# Turning a rounded numerical certificate into a proof: 2 electrons in 3 orbitals of silylacetylene with its C1–C2 bond stretched to 1.40 Å

Silylacetylene (C₂H₄Si, SMILES C#C[SiH3], with its heavy atoms numbered from the left), with its C1–C2 bond stretched from 1.20 to 1.40 Å. We keep 2 electrons in 3 localized RHF/def2-SVP orbitals, and freeze the other 28. Filled in the mean field: 1 = π(C1–C2). Empty: 2 = π*(C1–C2), 3 = σ*(C1–C2).

H = Σ h_pq E_pq + ½ Σ (pq|rs) (E_pq E_rs − δ_qr E_ps), where E_pq = a†_p↑ a_q↑ + a†_p↓ a_q↓. It is defined by these rounded integrals, in units of 10 millihartree, with h_pq = h_qp and (pq|rs) = (qp|rs) = (rs|pq). Any others are zero.
h11 = −81, h22 = −54, h33 = −14
(11|11) = 43, (11|22) = 45, (11|33) = 50, (22|22) = 50, (22|33) = 53, (33|33) = 71
(12|12) = 14, (13|13) = 3, (23|23) = 5
(33|12) = −1

Proved bounds are rounded outwards, and the gaps between them come from the printed numbers. Means, estimates and other approximate numbers below are rounded one at a time, so a list of them can miss its exact total in the last digit, and one that shows as zero may just be small.

Let E be the lowest energy of 2 electrons with total spin 0. A numerical solver can find a sum of squares that nearly equals H − L, but its output is inexact, so it proves nothing as it stands. The aim is to repair it while giving up as little of L as possible. We keep very few digits here, so that the cost of each step shows.

## A trial state

H is small enough to diagonalize numerically, so we use the ground state and its energy to choose a short trial state, allowing up to nine configurations and 30 determinants in all. For an upper bound, mix these configurations, where |200⟩ means a†_1↑ a†_1↓ acting on the vacuum, and so on:
φ1 = |200⟩
φ2 = |020⟩
The determinant |200⟩ has the energy −2·81 + 43 = −119. By the Slater–Condon rules, the lower triangle of ⟨φi|H + 119|φj⟩ is
φ1: 0
φ2: 14, 61
Take ψ = 50 φ1 − 11 φ2. Then ⟨ψ|H + 119|ψ⟩ = −8019 and ⟨ψ|ψ⟩ = 2621, so E ≤ −119 − 8019/2621 ≤ −122.05.

## The solver's answer

Let e_pqrs = E_pq E_rs − δ_qr E_ps, n_p = E_pp and T_pq = E_pq + E_qp, with numbers in place of subscripts, as in e1123, let N count the electrons, and let S² be the square of their total spin. P_pp = a_p↓ a_p↑ and P_pq = a_q↓ a_p↑ + a_p↓ a_q↑ remove singlet pairs. R_pq = (√2 a_q↑ a_p↑, a_q↓ a_p↑ + a_q↑ a_p↓, √2 a_q↓ a_p↓) removes a triplet pair. S_pq = ½ a_p† σ a_q, with σ the Pauli matrices, is a spin vector. Products of vectors are summed over their components. We give the solver a small penalty, refined over three runs, that favours using fewer operators. The solver says that H − L ≈ Σ G_XY X†Y + Z, with L = −122.08, where
Z = (N − 2)(−61 + 27.8 n1 + 21.7 n2 + 40.9 n3) + 9 S²
vanishes on the states in question. G should be positive semidefinite, which would make the first part a sum of squares. It has these blocks, shown by their lower triangles.

Block 1:
P11: 1
P22: 4.4, 20
P33: 1.6, 7.4, 2.7

Block 2:
R13: 5.6

Block 3:
E12: 22
E21: 4.8, 1
n3: −0.1, 0, 0

Block 4:
E13: 27.4
E23: 0.4, 16.5
E31: 0.3, 0, 0
E32: 0, −0.8, 0, 0

Block 5:
S13: 39.4
S23: 1.6, 10.2
S31: −0.5, 0, 0
S32: 0, 0.5, 0, 0

## What is wrong with it

First, the identity isn't exact. To find the error ε = H − L − Z − Σ G X†Y, put everything in normal order, using
P_pr†P_qs = e_pqrs + e_psrq, halved for each P with two equal indices
R_pr†R_qs = e_pqrs − e_psrq
E_qp†E_rs = e_pqrs + δ_qr E_ps
S_qp†S_rs = ¾ δ_qr E_ps − ¼ e_pqrs − ½ e_psrq
An operator and its adjoint have the same mean in a real state, so we count them together. For example, here are a few coefficients in H, less those in Z and in each block that has them:
e1133: 50 − 64.2 − 5.6 + 19.7 = −0.1
e1313: 3 − 1.6 − 0.6 − 0.75 = 0.05
e1331: 3 + 9 + 5.6 − 27.4 + 9.85 = 0.05
e2323: 5 − 7.4 + 1.6 + 0.75 = −0.05
e2332: 5 + 9 − 16.5 + 2.55 = 0.05
Altogether,
ε = 0.08 + 0.05 E11 − 0.05 E22 + 0.05 E33 − 0.05 e1111 − 0.1 e1133 − 0.2 e1233 + 0.05 e1313 + 0.05 e1331 + 0.05 e2222 − 0.05 e2323 + 0.05 e2332

Second, an optimal G has eigenvalues at zero, and rounding pushes some of them below it. The blocks' lowest eigenvalues, rounded down and checked exactly, are −0.041, 5.6, −0.054, −0.039 and −0.025.

## The crudest repair

The mean of each E is at most 2 in size, and that of each e at most 4. Adding up the sizes of the coefficients gives ε ≥ 0.08 − 2·0.15 − 4·0.6 = −2.62. A block whose lowest eigenvalue is −η is at least −η Σ X†X, and each X†X is at most its largest eigenvalue:
block 1: Σ X†X ≤ 1 + 1 + 1 = 3
block 3: Σ X†X ≤ 2 + 2 + 4 = 8
block 4: Σ X†X ≤ 2 + 2 + 2 + 2 = 8
block 5: Σ X†X ≤ 1.5 + 1.5 + 1.5 + 1.5 = 6
So E ≥ −122.08 − 2.62 − 3·0.041 − 8·0.054 − 8·0.039 − 6·0.025 = −125.717.

## Using the number of pairs

That allows every term of ε to be as bad as the limits of 2 and 4 permit, all at once, although its mean in ψ is only about 0.08. A better way is to treat ε like a Hamiltonian. For a fixed number of particles it is a constant plus a sum over pairs, with its one-particle part shared among each particle's partners. So it is at least that constant, plus the number of singlet pairs times the lowest singlet eigenvalue of that two-particle matrix, and the same for triplets. Here the electrons form 1 singlet and 0 triplet pairs, and the 4 holes 3 and 3. With the eigenvalues rounded down,
by electrons, ε ≥ 0.08 − 0.05 = 0.03
by holes, ε ≥ −0.42 − 3·0.034 = −0.522

The same method applies to the sum of the terms −η Σ X†X, whose mean in ψ is about −0.26. By electrons, it is at least −0.488. By holes, it is at least −0.339 − 3·0.156 + 3·0.06 = −0.627. So E ≥ −122.08 + 0.03 − 0.488 = −122.538.

## Letting the pair blocks absorb the errors

An error only matters in the directions where G is nearly zero. Elsewhere G can absorb it for nothing. The blocks of P and R are themselves a two-particle matrix for electrons, and those of their adjoints are one for holes. So add ε, and the terms −η Σ X†X of all the other blocks, to one of these before taking its lowest eigenvalues.
With blocks 1 and 2, by electrons, the sum is at least 0.08 − 0.372 = −0.292.
So E ≥ −122.08 − 0.292 = −122.372.

## Raising only the cheap diagonal entries

Adding η to every diagonal entry of a block costs η times the mean of Σ X†X. It may be cheaper to raise only the entries that its negative directions need, and among those to prefer an X†X with a small mean in ψ.
In block 3 the means are about 0.09, 1.91 and 0.00. Adding 0.06 for E21 and 0.09 for n3 makes it positive.
In block 4 the means are about 0.00, 0.00, 1.91 and 0.09. Adding 0.01 for E31 and 0.04 for E32 makes it positive.
In block 5 the means are about 0.00, 0.00, 1.43 and 0.07. Adding 0.01 for S31 and 0.03 for S32 makes it positive.
With these in place of the terms in η, the sum by electrons is at least 0.08 − 0.257 = −0.177. So E ≥ −122.08 − 0.177 = −122.257.

## Writing out the squares instead

Another way to make a block positive is to write it as explicit squares. Complete the square on its largest diagonal entry, round the coefficients, and repeat until only rounding errors are left. Squares are positive however they are rounded, and what is left of the block joins ε.
block 3: 22|E12 + 0.22 E21|²
block 4: 27.4|E13 + 0.01 E23 + 0.01 E31|² + 16.5|E23 − 0.05 E32|²
block 5: 39.4|S13 + 0.04 S23 − 0.01 S31|² + 10.1|S23 + 0.05 S32|²
With no terms in η, the sum by electrons is then at least 0.08 − 0.262 = −0.182. So E ≥ −122.08 − 0.182 = −122.262.

## What each repair costs

| repair | loss from L, in millihartree |
| --- | --- |
| adding up the sizes | 36.4 |
| counting pairs | 4.58 |
| absorbing the errors | 2.92 |
| raising only the cheap entries | 1.77 |
| writing out the squares | 1.82 |

## Result

So, rounding outwards, −122.26 ≤ E ≤ −122.05 is proved for this Hamiltonian. The window is 0.21 wide (about 2.1 millihartree). Diagonalizing in floating point gives E ≈ −122.08, which isn't part of the proof.

# The same method for 2 electrons in 3 orbitals of silylacetylene with its C1–C2 bond stretched to 2.05 Å

Silylacetylene (C₂H₄Si, SMILES C#C[SiH3], with its heavy atoms numbered from the left), with its C1–C2 bond stretched from 1.20 to 2.05 Å. We keep 2 electrons in 3 localized RHF/def2-SVP orbitals, and freeze the other 28. Filled in the mean field: 1 = π(C1–C2). Empty: 2 = π*(C1–C2), 3 = σ*(C1–C2).

H = Σ h_pq E_pq + ½ Σ (pq|rs) (E_pq E_rs − δ_qr E_ps), where E_pq = a†_p↑ a_q↑ + a†_p↓ a_q↓. It is defined by these rounded integrals, in units of 10 millihartree, with h_pq = h_qp and (pq|rs) = (qp|rs) = (rs|pq). Any others are zero.
h11 = −67, h22 = −58, h33 = −59, h12 = 3
(11|11) = 37, (11|22) = 39, (11|33) = 42, (22|22) = 44, (22|33) = 45, (33|33) = 60
(12|12) = 15, (13|13) = 2, (23|23) = 3
(11|12) = −3, (22|12) = 2, (33|12) = −4

Let E be the lowest energy of 2 electrons with total spin 0.

## A trial state

H is small enough to diagonalize numerically, so we use the ground state and its energy to choose a short trial state, allowing up to nine configurations and 30 determinants in all. For an upper bound, mix these configurations, where |↑↓0⟩ means a†_1↑ a†_2↓ acting on the vacuum, and so on:
φ1 = |200⟩
φ2 = |020⟩
φ3 = |↑↓0⟩ − |↓↑0⟩
The determinant |200⟩ has the energy −2·67 + 37 = −97. By the Slater–Condon rules, the lower triangle of ⟨φi|H + 97|φj⟩ is
φ1: 0
φ2: 15, 25
φ3: 0, 10, 52
Take ψ = 50 φ1 − 24 φ2 + 4 φ3. Then ⟨ψ|H + 97|ψ⟩ = −22688 and ⟨ψ|ψ⟩ = 3108, so E ≤ −97 − 22688/3108 ≤ −104.29.

## The solver's answer

The solver says that H − L ≈ Σ G_XY X†Y + Z, with L = −104.31, where
Z = (N − 2)(−52.2 + 19.4 n1 + 21.3 n2 + 27.1 n3 − 0.3 T12) − 0.5 S²
vanishes on the states in question. G should be positive semidefinite, which would make the first part a sum of squares. It has these blocks, shown by their lower triangles.

Block 1:
P11: 0.6
P22: 1.2, 2.3
P33: 1.7, 3.4, 5.1
P12: 0, 0, 0.1, 0

Block 2:
n1: 0.1
E12: −0.8, 11.5
E21: −0.4, 5.6, 2.7
n2: −0.1, 0.9, 0.4, 0.1

Block 3:
E13: 3.8
E23: 1.8, 4.3
E32: 0, −0.1, 0

Block 4:
S11: 2.2
S12: 3.2, 4.6
S21: −1.3, −1.8, 0.7
S22: −1.6, −2.3, 0.9, 1.2
S33: −0.1, −0.1, 0.1, 0.1, 0

Block 5:
S13: 9.6
S23: 7.5, 7.1
S31: −0.1, −0.1, 0
S32: 0.2, 0.2, 0, 0

## What is wrong with it

First, the identity isn't exact.
For example, here are a few coefficients in H, less those in Z and in each block that has them:
e1111: 18.5 − 19.775 − 0.3 − 0.1 + 1.65 = −0.025
e1122: 39 − 40.95 + 0.2 + 1.85 = 0.1
e2222: 22 − 21.675 − 1.15 − 0.1 + 0.9 = −0.025
e2323: 3 − 3.4 + 0.2 + 0.3 = 0.1
e2332: 3 − 0.5 − 4.3 + 0.1 + 1.775 = 0.075
Altogether,
ε = −0.09 + 0.05 E12 − 0.075 E22 + 0.05 E33 − 0.025 e1111 − 0.15 e1112 + 0.1 e1122 − 0.1 e1212 + 0.025 e1221 − 0.1 e1222 + 0.1 e1233 + 0.15 e1313 − 0.05 e1323 + 0.15 e1332 − 0.025 e2222 − 0.05 e2233 + 0.1 e2323 + 0.075 e2332 − 0.025 e3333

Second, an optimal G has eigenvalues at zero, and rounding pushes some of them below it. The blocks' lowest eigenvalues, rounded down and checked exactly, are −0.051, −0.047, −0.003, −0.077 and −0.008.

## The crudest repair

Adding up the sizes of the coefficients gives ε ≥ −0.09 − 2·0.175 − 4·1.225 = −5.34. A block whose lowest eigenvalue is −η is at least −η Σ X†X, and each X†X is at most its largest eigenvalue:
block 1: Σ X†X ≤ 1 + 1 + 1 + 2 = 5
block 2: Σ X†X ≤ 4 + 2 + 2 + 4 = 12
block 3: Σ X†X ≤ 2 + 2 + 2 = 6
block 4: Σ X†X ≤ 0.75 + 1.5 + 1.5 + 0.75 + 0.75 = 5.25
block 5: Σ X†X ≤ 1.5 + 1.5 + 1.5 + 1.5 = 6
So E ≥ −104.31 − 5.34 − 5·0.051 − 12·0.047 − 6·0.003 − 5.25·0.077 − 6·0.008 = −110.93925.

## Using the number of pairs

That allows every term of ε to be as bad as the limits of 2 and 4 permit, all at once, although its mean in ψ is only about −0.10. A better way is to treat ε like a Hamiltonian. Here the electrons form 1 singlet and 0 triplet pairs, and the 4 holes 3 and 3. With the eigenvalues rounded down,
by electrons, ε ≥ −0.09 − 0.328 = −0.418
by holes, ε ≥ −0.29 − 3·0.282 − 3·0.025 = −1.211

The same method applies to the sum of the terms −η Σ X†X, whose mean in ψ is about −0.46. By electrons, it is at least −0.515. By holes, it is at least −0.631 − 3·0.033 + 3·0.023 = −0.661. So E ≥ −104.31 − 0.418 − 0.515 = −105.243.

## Letting the pair blocks absorb the errors

The blocks of P and R are themselves a two-particle matrix for electrons, and those of their adjoints are one for holes. So add ε, and the terms −η Σ X†X of all the other blocks, to one of these before taking its lowest eigenvalues.
With block 1, by electrons, the sum is at least −0.09 − 0.591 = −0.681.
So E ≥ −104.31 − 0.681 = −104.991.

## Raising only the cheap diagonal entries

In block 2 the means are about 3.23, 0.39, 1.63 and 0.75. Adding 0.07 for E21 and 0.07 for n2 makes it positive.
In block 3 the means are about 0.00, 0.00 and 0.38. Adding 0.01 for E32 makes it positive.
In block 4 the means are about 0.01, 0.28, 1.21, 0.01 and 0.00. Adding 0.14 for S11, 0.05 for S21 and 0.21 for S33 makes it positive.
In block 5 the means are about 0.00, 0.00, 1.21 and 0.29. Adding 0.01 for S31 and 0.02 for S32 makes it positive.
With these in place of the terms in η, the sum by electrons is at least −0.09 − 0.505 = −0.595. So E ≥ −104.31 − 0.595 = −104.905.

## Writing out the squares instead

block 2: 11.5|E12 − 0.07 n1 + 0.49 E21 + 0.08 n2|²
block 3: 4.3|E23 + 0.42 E13 − 0.02 E32|² + 3.04|E13 + 0.01 E32|²
block 4: 4.6|S12 + 0.7 S11 − 0.39 S21 − 0.5 S22 − 0.02 S33|²
block 5: 9.6|S13 + 0.78 S23 − 0.01 S31 + 0.02 S32|² + 1.26|S23 − 0.02 S31 + 0.04 S32|²
With no terms in η, the sum by electrons is then at least −0.09 − 0.404 = −0.494. So E ≥ −104.31 − 0.494 = −104.804.

## What each repair costs

| repair | loss from L, in millihartree |
| --- | --- |
| adding up the sizes | 66.3 |
| counting pairs | 9.33 |
| absorbing the errors | 6.81 |
| raising only the cheap entries | 5.95 |
| writing out the squares | 4.94 |

## Result

So, rounding outwards, −104.81 ≤ E ≤ −104.29 is proved for this Hamiltonian. The window is 0.52 wide (about 5.2 millihartree). Diagonalizing in floating point gives E ≈ −104.31, which isn't part of the proof.

# The same method for one C–C π bond and one empty orbital of silylacetylene with its C1–C2 bond stretched to 3.05 Å

Silylacetylene (C₂H₄Si, SMILES C#C[SiH3], with its heavy atoms numbered from the left), with its C1–C2 bond stretched from 1.20 to 3.05 Å. Its heavy atoms lie along y. We keep 2 electrons in 3 localized RHF/def2-SVP orbitals, and freeze the other 28. Filled in the mean field: 1 = πx(C1–C2). Empty: 2 = πx*(C1–C2), 3 = py(C2).

H = Σ h_pq E_pq + ½ Σ (pq|rs) (E_pq E_rs − δ_qr E_ps), where E_pq = a†_p↑ a_q↑ + a†_p↓ a_q↓. It is defined by these rounded integrals, in units of 10 millihartree, with h_pq = h_qp and (pq|rs) = (qp|rs) = (rs|pq). Any others are zero.
h11 = −63, h22 = −47, h33 = −69, h12 = 8
(11|11) = 39, (11|22) = 28, (11|33) = 44, (22|22) = 47, (22|33) = 26, (33|33) = 66
(12|12) = 11, (13|13) = 2, (23|23) = 1
(11|12) = −8, (22|12) = 10, (33|12) = −13
(13|23) = −1

Let E be the lowest energy of 2 electrons with total spin 1.

## A trial state

H is small enough to diagonalize numerically, so we use the ground state and its energy to choose a short trial state, allowing up to nine configurations and 30 determinants in all. For an upper bound, mix these configurations, where |0↑↑⟩ means a†_2↑ a†_3↑ acting on the vacuum, and so on:
φ1 = |0↑↑⟩
φ2 = |↑0↑⟩
The determinant |0↑↑⟩ has the energy −47 − 69 + 26 − 1 = −91. By the Slater–Condon rules, the lower triangle of ⟨φi|H + 91|φj⟩ is
φ1: 0
φ2: −4, 1
Take ψ = 10 φ1 + 9 φ2. Then ⟨ψ|H + 91|ψ⟩ = −639 and ⟨ψ|ψ⟩ = 181, so E ≤ −91 − 639/181 ≤ −94.53.

## The solver's answer

The solver says that H − L ≈ Σ G_XY X†Y + Z, with L = −94.53, where
Z = (N − 2)(−47.1 + 17 n1 + 2.8 n2 + 23.7 n3 − 8.6 T12) − 0.1(S² − 2)
vanishes on the states in question. G should be positive semidefinite, which would make the first part a sum of squares. It has these blocks, shown by their lower triangles.

Block 1:
P11: 4.1
P22: 8, 40.7
P33: 2, 1, 15.1
P12: 2.1, 17.3, −1, 8

Block 2:
P13: 1.7
P23: −1.1, 0.7

Block 3:
R12: 0.8

Block 4:
n1: 0.4
E12: −1, 2.8
E21: −0.5, 1.5, 0.8
n2: −0.3, 0.8, 0.4, 0.2
n3: 0.8, −2.1, −1.2, −0.6, 1.7

Block 5:
E13: 0.1
E23: 0.1, 0.1

## What is wrong with it

First, the identity isn't exact.
For example, here are a few coefficients in H, less those in Z and in each block that has them:
e1122: 28 − 19.85 − 8 − 0.8 + 0.6 = −0.05
e1133: 44 − 40.75 − 1.7 − 1.6 = −0.05
e1221: 11 − 0.1 − 8 + 0.8 − 3.6 = 0.1
e2222: 23.5 − 2.875 − 20.35 − 0.2 = 0.075
e2233: 26 − 26.55 − 0.7 + 1.2 = −0.05
Altogether,
ε = 0.13 − 0.025 E11 − 0.025 E22 − 0.025 E33 − 0.025 e1111 − 0.05 e1122 − 0.05 e1133 + 0.1 e1221 + 0.2 e1222 + 0.1 e1331 + 0.075 e2222 − 0.05 e2233 + 0.1 e2332 − 0.025 e3333

Second, an optimal G has eigenvalues at zero, and rounding pushes some of them below it. The blocks' lowest eigenvalues, rounded down and checked exactly, are −0.027, −0.009, 0.8, −0.066 and 0.

## The crudest repair

Adding up the sizes of the coefficients gives ε ≥ 0.13 − 2·0.075 − 4·0.775 = −3.12. A block whose lowest eigenvalue is −η is at least −η Σ X†X, and each X†X is at most its largest eigenvalue:
block 1: Σ X†X ≤ 1 + 1 + 1 + 2 = 5
block 2: Σ X†X ≤ 2 + 2 = 4
block 4: Σ X†X ≤ 4 + 2 + 2 + 4 + 4 = 16
So E ≥ −94.53 − 3.12 − 5·0.027 − 4·0.009 − 16·0.066 = −98.877.

## Using the number of pairs

That allows every term of ε to be as bad as the limits of 2 and 4 permit, all at once, although its mean in ψ is only about −0.07. A better way is to treat ε like a Hamiltonian. Here the electrons form 0 singlet and 1 triplet pairs, and the 4 holes 2 and 4. With the eigenvalues rounded down,
by electrons, ε ≥ 0.13 − 0.2 = −0.07
by holes, ε ≥ −1.17 + 2·0.2 + 4·0.086 = −0.426

The same method applies to the sum of the terms −η Σ X†X, whose mean in ψ is about −0.20. By electrons, it is at least −0.198. By holes, it is at least −0.963 − 2·0.056 + 4·0.146 = −0.491. So E ≥ −94.53 − 0.07 − 0.198 = −94.798.

## Letting the pair blocks absorb the errors

The blocks of P and R are themselves a two-particle matrix for electrons, and those of their adjoints are one for holes. So add ε, and the terms −η Σ X†X of all the other blocks, to one of these before taking its lowest eigenvalues.
With blocks 1, 2 and 3, by electrons, the sum is at least 0.13 − 0.398 = −0.268.
So E ≥ −94.53 − 0.268 = −94.798.

## Raising only the cheap diagonal entries

In block 4 the means are about 0.45, 0.55, 0.45, 0.55 and 1.00. Adding 0.03 for n1, 0.15 for E21 and 0.05 for n2 makes it positive.
With these in place of the terms in η, the sum by electrons is at least 0.13 − 0.38 = −0.25. So E ≥ −94.53 − 0.25 = −94.78.

## Writing out the squares instead

block 4: 2.8|E12 − 0.36 n1 + 0.54 E21 + 0.29 n2 − 0.75 n3|²
With no terms in η, the sum by electrons is then at least 0.13 − 0.145 = −0.015. So E ≥ −94.53 − 0.015 = −94.545.

## What each repair costs

| repair | loss from L, in millihartree |
| --- | --- |
| adding up the sizes | 43.5 |
| counting pairs | 2.68 |
| absorbing the errors | 2.68 |
| raising only the cheap entries | 2.50 |
| writing out the squares | 0.150 |

## Result

So, rounding outwards, −94.55 ≤ E ≤ −94.53 is proved for this Hamiltonian. The window is 0.02 wide (about 0.20 millihartree). Diagonalizing in floating point gives E ≈ −94.53, which isn't part of the proof.